Casimir bounds for Cu₅Fe₄ as a sawtooth chain of 4 triangles

Sites 1, 3, 7, 9 are Fe³⁺ (s = 5/2); sites 2, 4, 5, 6, 8 are Cu²⁺ (s = 1/2). H = Σ J Sᵢ·Sⱼ over 12 bonds (model values, cm⁻¹):
J = 40 on 1–2, 2–3, 3–4, 3–5, 5–7, 6–7, 7–8, 8–9
J = 30 on 1–3, 4–5, 5–6, 7–9
Bound E₀, the lowest of its 41,472 energies, by splitting H into solvable pieces.

Bounds are rounded outwards (lower ones down, upper ones up). Gaps, the slack and its shares come from the printed numbers.

If H is a sum of pieces, E₀ is at least the sum of their lowest eigenvalues. S(A) sums the spins on the sites A, so S(A)² = Σ s(s+1) + 2Σ Sᵢ·Sⱼ. Two such spins of sizes a and b, coupled to c (written a ⊗ b → c), have S(A)·S(B) = [c(c+1) − a(a+1) − b(b+1)]/2. Images are under (1 9)(2 8)(3 7)(4 6).

Minimizing each bond, E₀ ≥ −8×40×(1/2)×(5/2 + 1) − 2×30×(5/2)×(5/2 + 1) − 2×30×(1/2)×(1/2 + 1) = −1130. That would need S₃·S(1,2,4,5) = −8.75 − 3×1.75 = −14, below its minimum −12.5.

A star is a site with some of its neighbours. A linear program shares the couplings among stars:
  25 S₃·S(1,2,4,5) ≥ −25×(5/2)×(4 + 1) = −312.5; likewise S₇·S(5,6,8,9)
  15 S₅·S(3,4,6,7) ≥ −15×(1/2)×(6 + 1) = −52.5
  5 S₁·S(2,3) ≥ −5×(5/2)×(3 + 1) = −50; likewise S₉·S(7,8)
  15 S₂·S(1,3) ≥ −15×(1/2)×(5 + 1) = −45; likewise S₈·S(7,9)
  15 S₄·S(3,5) ≥ −15×(1/2)×(3 + 1) = −30; likewise S₆·S(5,7)
  20 S₁·S₂ ≥ −20×(1/2)×(5/2 + 1) = −35; likewise S₈·S₉
Pairs in several pieces get their full J: 20 + 15 + 5 = 40 on 1–2; 25 + 5 = 30 on 1–3; 25 + 15 = 40 on 2–3, 3–4, 3–5; 2×15 = 30 on 4–5 (and pairs equivalent by symmetry). So E₀ ≥ −2×312.5 − 52.5 − 2×50 − 2×45 − 2×30 − 2×35 = −997.5. No weights do better: ⟨Sᵢ·Sⱼ⟩ = −1.75 on 1–2, 8–9; −8.25 on 1–3, 7–9; −1.25 on 2–3, 7–8; −1.625 on 3–4, 6–7; −1.375 on 3–5, 5–7; −0.375 on 4–5, 5–6 obeys all such inequalities at this energy. But it makes S(1,2,3)² = 18.25 + 2×(−1.75 − 8.25 − 1.25) = −4.25, below its minimum 0.75.

Adding triangles:
  15 S(1,2,3)² ≥ 15×(1/2)×(3/2) = 11.25; likewise S(7,8,9)²
  10 S₂·S(1,3) ≥ −10×(1/2)×(5 + 1) = −30; likewise S₈·S(7,9)
  15 S(3,4,5)² ≥ 15×(3/2)×(5/2) = 56.25; likewise S(5,6,7)²
  10 S₅·S(3,7) ≥ −10×(1/2)×(5 + 1) = −30
  10 S₃·S₄ ≥ −10×(1/2)×(5/2 + 1) = −17.5; likewise S₆·S₇
Pairs in several pieces get their full J: 30 + 10 = 40 on 1–2, 2–3, 3–4, 3–5 (and pairs equivalent by symmetry). Subtract the squares' s(s+1) terms, 90×8.75 + 90×0.75 = 855. So E₀ ≥ 2×11.25 − 2×30 + 2×56.25 − 30 − 2×17.5 − 855 = −845.

S(A)², S(B)² and S(A)·S(B) commute, so mixed pieces are solvable too, bonded or not:
  40 S₂·S(1,3) + 15 S(1,3)² is least at 1/2 ⊗ 1 → 1/2: 40×(−1) + 15×2 = −10 [2 images]
  30 S₄·S(3,5) + 2.5 S(3,5)² is least at 1/2 ⊗ 3 → 5/2: 30×(−2) + 2.5×12 = −30 [2 images]
  35 S₅·S(3,7) ≥ −35×(1/2)×(5 + 1) = −105
  10 S₃·S₄ ≥ −10×(1/2)×(5/2 + 1) = −17.5; likewise S₆·S₇
Pairs in several pieces get their full J: 30 + 10 = 40 on 3–4; 35 + 5 = 40 on 3–5 (and pairs equivalent by symmetry). Subtract the squares' s(s+1) terms, 5×0.75 + 65×8.75 = 572.5. So E₀ ≥ −2×10 − 2×30 − 105 − 2×17.5 − 572.5 = −792.5.

Any state's mean energy bounds E₀ from above. A collinear state with 3, 7 down frustrates 1–2, 4–5, 5–6, 8–9 and gives −2×187.5 − 6×50 + 2×7.5 + 2×50 = −560. In a coupled state Sᵢ acts as gᵢS(A) (projection theorem), with g = 1 at first. Joining A to B adds the energy K times the product S(A)·S(B), where K = Σ J gᵢgⱼ over the bonds between them:
  S₁ with S₂, 5/2 ⊗ 1/2 → 2: product (6 − 8.75 − 0.75)/2 = −1.75, K = 40, energy −70; g scales by (8.75 − 1.75)/6 = 7/6 and −1/6.
  S₃ with S₄, 5/2 ⊗ 1/2 → 2: product (6 − 8.75 − 0.75)/2 = −1.75, K = 40, energy −70; g scales by (8.75 − 1.75)/6 = 7/6 and −1/6.
  S(1,2) with S₅, 2 ⊗ 1/2 → 5/2: product (8.75 − 6 − 0.75)/2 = 1, K = 0, energy 0; g scales by (6 + 1)/8.75 = 4/5 and 1/5.
  S(1,2,5) with S(3,4), 5/2 ⊗ 2 → 1/2: product (0.75 − 8.75 − 6)/2 = −7, K = 30×(14/15)×(7/6) + 40×(−2/15)×(7/6) + 40×(1/5)×(7/6) + 30×(−1/6)×(1/5) = 313/9, energy −2191/9; g scales by (8.75 − 7)/0.75 = 7/3 and −4/3.
  S₈ with S₉, 1/2 ⊗ 5/2 → 2: product (6 − 0.75 − 8.75)/2 = −1.75, K = 40, energy −70; g scales by (0.75 − 1.75)/6 = −1/6 and 7/6.
  S(1…5) with S(8,9), 1/2 ⊗ 2 → 5/2: product (8.75 − 0.75 − 6)/2 = 1, K = 0, energy 0; g scales by (0.75 + 1)/8.75 = 1/5 and 4/5.
  S(1…5,8,9) with S₆, 5/2 ⊗ 1/2 → 3: product (12 − 8.75 − 0.75)/2 = 1.25, K = 30×(7/75) = 2.8, energy 3.5; g scales by (8.75 + 1.25)/12 = 5/6 and 1/6.
  S(1…6,8,9) with S₇, 3 ⊗ 5/2 → 1/2: product (0.75 − 12 − 8.75)/2 = −10, K = 40×(7/90) + 40×(1/6) + 40×(−1/9) + 30×(7/9) = 86/3, energy −860/3.
So E₀ ≤ −3×70 − 2191/9 + 3.5 − 860/3 = −13259/18, with S = 1/2.

method | certified E₀ | relative gap to −752.77
12 bonds | ≥ −1130.00 | 50%
+ 39 stars | ≥ −997.50 | 33%
+ 4 triangles | ≥ −845.00 | 12%
7 pieces as above | ≥ −792.50 | 5.3%
best mixed pieces found (0.5 s) | ≥ −773.13 | 2.7%
SDP, ⟨O†O⟩ ≥ 0 for O linear in the spins (20 moments, <0.1 s) | ≥ −929.88 | 24%
SDP, O quadratic (278 moments, 0.2 s) | ≥ −756.24 | 0.46%
collinear | ≤ −560.00 | 26%
coupled | ≤ −736.61 | 2.1%
diagonalization (blocks ≤ 720, 0.6 s) | −752.78 to −752.77 | 0

Uncertified ⟨Sᵢ·Sⱼ⟩, averaged over images, in the ground state (coupled state in brackets): −1.73 (−1.75) on 1–2, −7.73 (−7.70) on 1–3, 1.02 (1.10) on 2–3, −1.72 (−1.71) on 3–4, −1.34 (−1.21) on 3–5, 0.21 (0.18) on 4–5. The last split's slack, −752.77 + 792.5 = 39.73, divides among its pieces by how far their means in that state (from unrounded correlations) exceed their minima:
piece | mean | minimum | share with images
40 S₂·S(1,3) + 15 S(1,3)² | 2.1 | −10 | 61%
35 S₅·S(3,7) | −93.7 | −105 | 28%
30 S₄·S(3,5) + 2.5 S(3,5)² | −28.2 | −30 | 9%
10 S₃·S₄ | −17.19 | −17.5 | 2%

Diagonalization finds S = 1/2 for the ground state. It puts other total spins, led by 3/2, above −737.64, so at least 15.13 cm⁻¹ higher.